Building Bazley's bound for ¹Σ⁺, ³Σ⁺ and ³Π in FBe¹¹⁺ at R = 1 bohr

Two electrons move in the continuum around fixed nuclei: F and Be are a distance R apart, where R = 1. In atomic units Ĥ = h₁ + h₂ + 1/r₁₂, with h = −∇²/2 − 9/r_F − 4/r_Be. Energies omit the nuclear repulsion, 36/1 = 36. The point group is C∞v, of whose rotations about the z axis only multiples of 45° are used to sort the states. In each of the sectors ¹Σ⁺ (totally symmetric), ³Σ⁺ and ³Π (transforming like x), the levels are E₀ ≤ E₁ ≤ …, with each multiplet counted once. Which configurations carry the lower bound on E₀?

Bounds are rounded outwards (lower ones down, upper ones up). Gaps and percentages come from the printed numbers.

The states of h below −3.72 are counted by the eigenvalues above 1 of its Birman–Schwinger kernel. Expanding that in 1300 Sturmians, with a bound on the rest, shows that eigenvalue number 33 is at most 0.98, so there are only 32: 12×σ + 6×π + 3×δ + φ. Gaussian orbitals |i⟩ approximate those, and 3×π + 6×σ + δ more, marked °, allow for correlation. Bounds on their residuals prove h ≥ Σ eᵢ|i⟩⟨i| − 3.72(1 − P), where P projects on all 46. These are the main ones used below, with their radius about the centre of charge, their mean inverse distance from each kind of centre (which shows where they sit) and their e:

orbital | √⟨r²⟩ | ⟨1/r_F⟩ | ⟨1/r_Be⟩ | e
1σ | 0.360 | 9.01 | 1.00 | −44.562
2σ | 0.659 | 1.43 | 3.35 | −17.858
1π | 0.640 | 2.27 | 1.00 | −13.966
3σ | 0.674 | 2.02 | 2.42 | −13.315
4σ | 0.83 | 2.33 | 0.76 | −13.109
2π | 0.97 | 1.18 | 1.37 | −9.020
5σ | 1.2 | 0.98 | 1.15 | −8.123
3π | 1.4 | 1.09 | 0.67 | −7.013
6σ | 1.6 | 1.09 | 0.53 | −6.542
4π | 1.4 | 0.89 | 0.96 | −5.666
9σ | 2.1 | 0.62 | 0.66 | −4.718
6π | 2.3 | 0.65 | 0.46 | −4.226
7π° | 1.1 | 2.16 | 0.89 | −2.761
13σ° | 1.3 | 1.49 | 1.53 | −1.695
8π° | 1.2 | 2.01 | 1.04 | −0.911
17σ° | 0.55 | 5.89 | 1.65 | 5.746
9π° | 0.51 | 5.97 | 1.07 | 8.298
18σ° | 0.48 | 12.99 | 0.96 | 30.774

Without repulsion a configuration has its bare energy, the sum of its e. A state with an electron outside P is only known to lie above −44.562 − 3.72 = −48.282, a ceiling on every bound from these orbitals. Bazley's projection restores part of the repulsion: by Cauchy–Schwarz, 1/r₁₂ is at least the operator that is (Q r₁₂ Q)⁻¹ on a set Q of configurations and 0 elsewhere, so that replacement lowers every level. A bound is set either by an eigenvalue of the matrix inside Q or by something left outside. Q starts from the lowest configuration. Each later step adds the lowest one outside if that holds the bound down, and otherwise the one that gains most at that step. The first few give a certificate: with their bare energies D on a diagonal and a rounded matrix M ≥ Q r₁₂ Q, completing squares in D + M⁻¹ − x leaves as many negative ones as there are eigenvalues below x. That is done with the exact M⁻¹ and shown rounded, without terms under 0.0005, and rounding M and x can leave it a little below the table's row for the same configurations. The conclusions use each table's last row, and not these short certificates.

¹Σ⁺ has 18·19/2 (σ⊗σ) + 9·10/2 (π⊗π) + 4·5/2 (δ⊗δ) + 1·2/2 (φ⊗φ) = 227 configurations. From above, 128 correlated Gaussians give −83.5457, which leaves 5.5783 to recover from bare (1σ)².

added to Q | its bare energy | bound set by | E₀ ≥ | recovered
(1σ)² | −44.562 − 44.562 = −89.124 | Q's matrix | −85.007 | 73.8%
1σ 4σ | −44.562 − 13.109 = −57.671 | Q's matrix | −84.927 | 75.2%
1σ 18σ° | −44.562 + 30.774 = −13.788 | Q's matrix | −84.827 | 77.0%
1σ 3σ | −44.562 − 13.315 = −57.877 | Q's matrix | −84.795 | 77.6%
1σ 2σ | −44.562 − 17.858 = −62.420 | Q's matrix | −84.764 | 78.2%
1σ 17σ° | −44.562 + 5.746 = −38.816 | Q's matrix | −84.732 | 78.7%
1σ 6σ | −44.562 − 6.542 = −51.104 | Q's matrix | −84.706 | 79.2%
all 227 |  | Q's matrix | −84.105 | 90.0%

For the first three, with x = −84.849:

rows of M | rows of M⁻¹, to four decimals | diagonal of D + M⁻¹ − x
0.244  −0.055  −0.036 | 4.2873  0.4306  0.6228 | 0.0123
−0.055  0.617  −0.048 | 0.4306  1.6858  0.3431 | 28.8638
−0.036  −0.048  0.281 | 0.6228  0.3431  3.6971 | 74.7581

The quadratic form is about 74.758(v₃ + 0.008v₁ + 0.005v₂)² + 28.862(v₂ + 0.015v₁)² + 0.0008v₁². Outside Q nothing is below 1σ 2σ at −62.420, so E₀ ≥ −84.849, against the table's −84.827.

³Σ⁺ has 18·17/2 (σ⊗σ) + 9·8/2 (π⊗π) + 4·3/2 (δ⊗δ) = 195 configurations. From above, 256 correlated Gaussians give −61.0761, which leaves 1.3439 to recover from bare 1σ 2σ.

added to Q | its bare energy | bound set by | E₀ ≥ | recovered
1σ 2σ | −44.562 − 17.858 = −62.420 | Q's matrix | −61.276 | 85.1%
1σ 3σ | −44.562 − 13.315 = −57.877 | Q's matrix | −61.213 | 89.8%
1σ 5σ | −44.562 − 8.123 = −52.685 | Q's matrix | −61.200 | 90.8%
1σ 13σ° | −44.562 − 1.695 = −46.257 | Q's matrix | −61.194 | 91.2%
1σ 9σ | −44.562 − 4.718 = −49.280 | Q's matrix | −61.188 | 91.7%
2σ 4σ | −17.858 − 13.109 = −30.967 | Q's matrix | −61.184 | 92.0%
2σ 3σ | −17.858 − 13.315 = −31.173 | Q's matrix | −61.181 | 92.2%
all 195 |  | Q's matrix | −61.150 | 94.5%

For the first three, with x = −61.201:

rows of M | rows of M⁻¹, to four decimals | diagonal of D + M⁻¹ − x
0.875  −0.223  −0.115 | 1.2479  0.3571  0.1068 | 0.0289
−0.223  0.774  0.018 | 0.3571  1.3946  0.0124 | 4.7186
−0.115  0.018  1.283 | 0.1068  0.0124  0.7888 | 9.3048

The quadratic form is about 9.305(v₃ + 0.011v₁ + 0.001v₂)² + 4.719(v₂ + 0.076v₁)² + 0.0007v₁². Outside Q nothing is below 1σ 4σ at −57.671, so E₀ ≥ −61.201, against the table's −61.200.

³Π has 18·9 (σ⊗π) + 9·4 (π⊗δ) + 4·1 (δ⊗φ) = 202 configurations. From above, 256 correlated Gaussians give −56.4985, which leaves 2.0295 to recover from bare 1σ 1π.

added to Q | its bare energy | bound set by | E₀ ≥ | recovered
1σ 1π | −44.562 − 13.966 = −58.528 | Q's matrix | −56.840 | 83.2%
1σ 3π | −44.562 − 7.013 = −51.575 | Q's matrix | −56.795 | 85.4%
1σ 2π | −44.562 − 9.020 = −53.582 | Q's matrix | −56.766 | 86.8%
1σ 7π° | −44.562 − 2.761 = −47.323 | Q's matrix | −56.749 | 87.7%
1σ 6π | −44.562 − 4.226 = −48.788 | Q's matrix | −56.733 | 88.4%
1σ 8π° | −44.562 − 0.911 = −45.473 | Q's matrix | −56.716 | 89.3%
1σ 9π° | −44.562 + 8.298 = −36.264 | Q's matrix | −56.696 | 90.3%
all 202 |  | Q's matrix | −56.580 | 96.0%

For the first three, with x = −56.769:

rows of M | rows of M⁻¹, to four decimals | diagonal of D + M⁻¹ − x
0.593  −0.148  −0.120 | 1.7750  0.2038  0.1869 | 0.0160
−0.148  1.220  0.075 | 0.2038  0.8467  −0.0369 | 6.0407
−0.120  0.075  1.058 | 0.1869  −0.0369  0.9690 | 4.1560

The quadratic form is about 6.041(v₂ + 0.034v₁ − 0.006v₃)² + 4.156(v₃ + 0.045v₁)² + 0.0006v₁². Outside Q nothing is below 1σ 4π at −50.228, so E₀ ≥ −56.769, against the table's −56.766.

Taking out of the full Q every configuration with an orbital of one symmetry lowers the bounds by:

orbitals | ¹Σ⁺ | ³Σ⁺ | ³Π
σ | 5.019 (to bare (1σ)²) | 1.270 (to bare 1σ 2σ) | 1.948 (to bare 1σ 1π)
π | 0.151 | 0.006 | 1.948 (to bare 1σ 1π)
δ | 0.001 | under 0.001 | 0.020
φ | under 0.001 | unused | under 0.001

The full bounds took 16 s. In the vector that attains each (uncertified), the slack comes from the projected repulsion and from replacing h by e. Those two parts reach from the unrounded bound up to that vector's own true energy, and so need not add up to the gap to the Gaussians' upper bound. That gap is also given relative to the ionization energy (the ion's ground energy, from a separate trial function, less this level's upper bound: −44.505 + 83.545 = 39.040 for ¹Σ⁺, −44.505 + 61.076 = 16.571 for ³Σ⁺, −44.505 + 56.498 = 11.993 for ³Π).

sector | leading weights | true − projected repulsion | ⟨h₁ + h₂⟩ − bare | gap
¹Σ⁺ | (1σ)² 0.997, 1σ 4σ 0.00063, 1σ 3σ 0.00033 | 5.3914 − 4.9296 = 0.4618 | 0.1192 | 0.5593 (1.4%)
³Σ⁺ | 1σ 2σ 0.991, 1σ 3σ 0.0079, 1σ 5σ 0.00026 | 1.2312 − 1.2275 = 0.0037 | 0.0720 | 0.0739 (0.45%)
³Π | 1σ 1π 0.990, 1σ 2π 0.0047, 1σ 3π 0.0032 | 1.9003 − 1.8783 = 0.0220 | 0.0629 | 0.0815 (0.68%)